Bounds on the magnetization curve of the spin-1/2 Heisenberg antiferromagnet on the frustrated bilayer dice lattice, J = (1, 1, 1, 1)

Spins 1/2 sit on the infinite frustrated bilayer dice lattice. Its 2D cell has six sites (A1, A2, B1 to B4), and B1(−1,0) is B1 shifted by (−1,0) cells. Each cell's 27 bonds form four symmetry classes:
class 1, J₁ = 1: A1–B1, A1–B1(−1,0), A1–B1(−1,1), A1–B2, A1–B2(−1,0), A1–B2(0,−1), A2–B3, A2–B3(−1,0), A2–B3(0,−1), A2–B4, A2–B4(−1,0), A2–B4(−1,1) (in a layer, making separate nets)
class 2, J₂ = 1: B1–B4, B2–B3 (rungs, making dimers)
class 3, J₃ = 1: A1–A2 (rungs, making dimers)
class 4, J₄ = 1: A1–B3, A1–B3(−1,0), A1–B3(0,−1), A1–B4, A1–B4(−1,0), A1–B4(−1,1), A2–B1, A2–B1(−1,0), A2–B1(−1,1), A2–B2, A2–B2(−1,0), A2–B2(0,−1) (diagonals between the layers, making separate nets)
H = Σ J Sᵢ·Sⱼ − h Σ Sᶻᵢ counts each bond once, with ħ = 1. Bound the ground-state energy per site e at every h ≥ 0, and the field h* at which all spins become polarized.

Decimal bounds and ranges are rounded outwards (lower ends down, upper ends up). Gaps come from the rounded bounds.

Let c₁, c₂, c₃, c₄ be the mean of ⟨S·S⟩ over each class, and m that of ⟨Sᶻ⟩, which by site letter is m = (1/3)m(A) + (2/3)m(B). Then e = 2c₁ + (1/3)c₂ + (1/6)c₃ + 2c₄ − hm. A piece with total spin T has Tᶻ ≤ T, so any rising line under its levels, plotted against T, is an operator inequality in Tᶻ. Averaged over the piece's symmetry copies, it holds for these means in any state. S₁, S₂, … are a piece's spins as listed, and a sum of spins shares its letter with its quantum number.

The bond A1–B1 has levels −3/4, 1/4 at T = 0, 1, so c₁ ≥ max[−3/4, m(A) + m(B) − 3/4].
The bond B1–B4 likewise gives c₂ ≥ max[−3/4, 2m(B) − 3/4].
The bond A1–A2 likewise gives c₃ ≥ max[−3/4, 2m(A) − 3/4].
The bond A1–B3 likewise gives c₄ ≥ max[−3/4, m(A) + m(B) − 3/4].
(a) On the triangle {A1, B2, B3}, T = S₁+S₂+S₃ gives S₁·S₂ + S₁·S₃ + S₂·S₃ = (1/2)T(T+1) − 9/8. Its lowest level for each T is −3/4, 3/4 at T = 1/2, 3/2, and Tᶻ averages to m(A) + 2m(B). So
  c₁ + c₂ + c₄ ≥ max[−3/4, (3/2)m(A) + 3m(B) − 3/2].
(b) On the 5-site piece {A1, A2, B1, B2, B3}, K = S₄+S₅, L = S₃+K and T = S₁+S₂+L give 2(S₁·S₂ + S₁·L + S₂·L) + 3S₄·S₅ = T(T+1) − L(L+1) + (3/2)K(K+1) − 15/4. Its lowest level for each T is −15/4, −3/4, 17/4 at T = 1/2, 3/2, 5/2, and Tᶻ averages to 2m(A) + 3m(B). So
  6c₁ + 3c₂ + 2c₃ + 6c₄ ≥ max[−15/4, 6m(A) + 9m(B) − 21/4, 10m(A) + 15m(B) − 33/4].

Minimizing e under these, with c₁ ≤ 1/4, c₂ ≤ 1/4, c₃ ≤ 1/4, c₄ ≤ 1/4, |m(A)| ≤ 1/2 and |m(B)| ≤ 1/2, gives a broken line:
h | optimal c₁, c₂, c₃, c₄ | optimal m(A), m(B) | e ≥
0 to 6 | −1/12, 1/4, 1/4, −3/4 | −1/2, 1/2 | −37/24 − (1/6)h
6 to 33/4 | −1/12, 1/4, 1/4, −5/12 | −1/6, 1/2 | −7/8 − (5/18)h
33/4 to 37/4 | 0, 1/4, 0, −1/4 | 0, 1/2 | −5/12 − (1/3)h
above 37/4 | 1/4, 1/4, 1/4, 1/4 | 1/2, 1/2 | 9/8 − (1/2)h
As e is concave in h, and its slope is at least −1/2, only the corners need proof, each by a positive combination of the inequalities:
  h = 0: e = (2/3)(−c₂) + (1/2)(−c₃) + (1/3)(6c₁ + 3c₂ + 2c₃ + 6c₄) ≥ −1/6 − 1/8 − 5/4 = −37/24
  h = 6: e = (−m(B)) + (2/3)(−c₂) + (1/2)(−c₃) + (1/3)(6c₁ + 3c₂ + 2c₃ + 6c₄ − 6m(A) − 9m(B)) ≥ −1/2 − 1/6 − 1/8 − 7/4 = −61/24
  h = 33/4: e = (1/4)(−m(B)) + (17/12)(−c₂) + (3/4)(2c₁ + 2c₂ + 2c₄ − 3m(A) − 6m(B)) + (1/12)(6c₁ + 3c₂ + 2c₃ + 6c₄ − 6m(A) − 9m(B)) ≥ −1/8 − 17/48 − 9/4 − 7/16 = −19/6
  h = 37/4: e = (5/12)(−m(B)) + (17/12)(−c₂) + (3/4)(2c₁ + 2c₂ + 2c₄ − 3m(A) − 6m(B)) + (1/12)(6c₁ + 3c₂ + 2c₃ + 6c₄ − 10m(A) − 15m(B)) ≥ −5/24 − 17/48 − 9/4 − 11/16 = −7/2

Trial states give upper bounds. In the cone state the spins have azimuth 0° at A1, 0° at A2, 180° at B1, 180° at B2, 180° at B3, 180° at B4 in every cell, and one polar angle θ. So e ≤ −(7/8) sin²θ + (9/8) cos²θ − (1/2)h cos θ, which is least at cos θ = (1/8)h, up to 1.
State 1 has A1 and A2 down and the rest up: c₁ = −1/4, c₂ = 1/4, c₃ = 1/4, c₄ = −1/4 and m = 1/6, so e ≤ −7/8 − (1/6)h.
State 2 has each class-3 bond at its lowest level with T = Tᶻ = 0, and the other spins up: c₁ = 0, c₂ = 1/4, c₃ = −3/4, c₄ = 0 and m = 1/3, so e ≤ −1/24 − (1/3)h.
State 3 has all spins up: c₁ = 1/4, c₂ = 1/4, c₃ = 1/4, c₄ = 1/4 and m = 1/2, so e ≤ 9/8 − (1/2)h.

The pieces are added one at a time below. Gaps are relative to 0.875, the size of the trial energy at h = 0. The last column is what the inequalities allow once e is at most the trial energy, before that is rounded.
h | e ≥ from bonds | with (a) | with (b) | e ≤ | gap | m over its saturated value
0 | −3.375 | −2.042 | −1.542 | −0.875 (state 1) | 76% | ≤ 0.56
2 | −3.375 | −2.375 | −1.875 | −1.208 (state 1) | 76% | ≤ 0.63
4 | −3.709 | −2.709 | −2.209 | −1.541 (state 1) | 76% | ≤ 0.75
6 | −4.042 | −3.042 | −2.542 | −2.041 (state 2) | 57% | 0.16 to 0.90
8 | −4.375 | −3.375 | −3.098 | −2.875 (state 3) | 25% | 0.33 to 1.00

Above h = 37/4 the lower bound equals the polarized state's energy, so h* ≤ 37/4. The cone is lower than that state up to h = 8. Small tilts εu, with u = 2, 2, −1, −1, −1, −1 on A1, A2, B1, B2, B3, B4, do better. As Σ(uᵢ − uⱼ)² is 108, 0, 0 and 108 by class, they change a cell's energy by ε²/2 times hΣSᵢuᵢ² − ΣJSᵢSⱼ(uᵢ − uⱼ)² = 6h − 54, which is negative for h < 9. So 9.000 ≤ h* ≤ 9.250.